Building the Kantorovich potential of four electrons on 9 sites of a Lieb lattice

A finite lattice model has four electrons, at most one per site. The sites are A (3,0), B (1,1), C (3,1), D (0,2), E (1,2), F (3,2), G (4,2), H (1,3), J (3,3):

        A
    B   C
  D E   F G
    H   J

The softened Coulomb pair energy 200/√(r² + 2) is rounded to w = 115, 100, 82, 76, 63, 60, 58, 52, 47 at squared distances r² = 1, 2, 4, 5, 8, 9, 10, 13, 16. The mean occupations are ρ = A 0.4, B 0.9, C 0.4, D 0.5, E 0.6, F 0.3, G 0.2, H 0.4, J 0.3. A plan is a mixture of configurations (lists of occupied sites) with these means, and V is the least mean repulsion of any plan. No quantum state with these occupations has less.

The pair energies are
   B   C   D   E   F   G   H   J
A 76 115  52  63  82  76  52  60
B     82 100 115  76  58  82  63
C         58  76 115 100  63  82
D            115  60  47 100  58
E                 82  60 115  76
F                    115  76 115
G                         58 100
H                             82

Given any potential u on the sites, call a configuration's repulsion minus its sum of u its net energy. If c is the lowest of the 126 net energies, averaging gives V ≥ c + Σ u_i ρ_i. Start from the Hartree potential Σ_{j≠i} w_ij ρ_j, rounded: u = A 257, B 268, C 299, D 288, E 322, F 314, G 270, H 298, J 275. The lowest is ADFH, with c = 422 − 257 − 288 − 314 − 298 = −735, so V ≥ −735 + 1150.7 = 415.7.

If every lowest configuration has at most k electrons in a set S, but ρ(S) > k, raising u on S by δ gains δ(ρ(S) − k), until a fuller configuration ties. Each step scans many sets for an S with a large gain. It lists the configurations that are lowest, then one that ties with them soonest and its present net energy. A site written twice counts double, and is raised by 2δ.
1. S = B has ρ = 0.9 but gets none from ADFH. ABFH has 1 there, at 444 − 257 − 268 − 314 − 298 = −693, so δ = 42. Now u = (257, 310, 299, 288, 322, 314, 270, 298, 275), c = −735, V ≥ 453.5.
2. S = BE has ρ = 1.5 but gets at most 1 from ABFH, ADFH. BCEJ has 2 there, at 494 − 310 − 299 − 322 − 275 = −712, so δ = 23. Now u = (257, 333, 299, 288, 345, 314, 270, 298, 275), c = −758, V ≥ 465.
3. S = ABCDEH has ρ = 3.2 but gets 3 from ABFH, BCEJ, BEGH. BCEH has 4 there, at 533 − 333 − 299 − 345 − 298 = −742, so δ = 16. Now u = (273, 349, 315, 304, 361, 314, 270, 314, 275), c = −806, V ≥ 468.2.
4. S = D has ρ = 0.5 but gets none from ABFH, BCEH, BCEJ, BEGH. BCDJ has 1 there, at 443 − 349 − 315 − 304 − 275 = −800, so δ = 6. Now u = (273, 349, 315, 310, 361, 314, 270, 314, 275), c = −806, V ≥ 471.2.
5. S = BDEF has ρ = 2.3 but gets 2 from ABFH, BCDJ, BCEH, BCEJ, BEGH. ADEF has 3 there, at 454 − 273 − 310 − 361 − 314 = −804, so δ = 2. Now u = (273, 351, 315, 312, 363, 316, 270, 314, 275), c = −810, V ≥ 471.8.
6. S = ABDEHJ has ρ = 3.1 but gets 3 from ABFH, ADEF, BCDJ, BCEH, BCEJ, BEGH. ABEJ has 4 there, at 453 − 273 − 351 − 363 − 275 = −809, so δ = 1. Now u = (274, 352, 315, 313, 364, 316, 270, 315, 276), c = −813, V ≥ 471.9.
7. S = ABBDDEH has ρ = 4.2 but gets at most 4 from ABEJ, ABFH, ADEF, BCDJ, BCEH, BCEJ, BEGH. BCDH has 5 there, at 485 − 352 − 315 − 313 − 315 = −810, so δ = 3. Now u = (277, 358, 315, 319, 367, 316, 270, 318, 276), c = −825, V ≥ 472.5.
8. S = BBDEF has ρ = 3.2 but gets 3 from ABEJ, ABFH, ADEF, BCDH, BCDJ, BCEH, BEGH. ABDF has 4 there, at 446 − 277 − 358 − 319 − 316 = −824, so δ = 1. Now u = (277, 360, 315, 320, 368, 317, 270, 318, 276), c = −828, V ≥ 472.7.

The lowest configurations can now be mixed into ρ, and such a plan attains the bound:
probability | configuration | repulsion | sum of u
0.2 | ABEF | 76 + 63 + 82 + 115 + 76 + 82 = 494 | 1322
0.2 | BCDH | 82 + 100 + 82 + 58 + 63 + 100 = 485 | 1313
0.2 | BCDJ | 82 + 100 + 63 + 58 + 82 + 58 = 443 | 1271
0.2 | BEGH | 115 + 58 + 82 + 60 + 115 + 58 = 488 | 1316
0.1 | ABEJ | 76 + 63 + 60 + 115 + 63 + 76 = 453 | 1281
0.1 | ADEF | 52 + 63 + 82 + 115 + 60 + 82 = 454 | 1282
Hence V = 0.2·494 + 0.2·485 + 0.2·443 + 0.2·488 + 0.1·453 + 0.1·454 = 472.7, which is 102.68 below the mean field, Σ_{i<j} w_ij ρ_i ρ_j = 575.38. Relative to that 102.68, the gap was 56% initially, 7.5% after step 2, 1.5% after step 4, 0.78% after step 6 and 0.19% after step 7.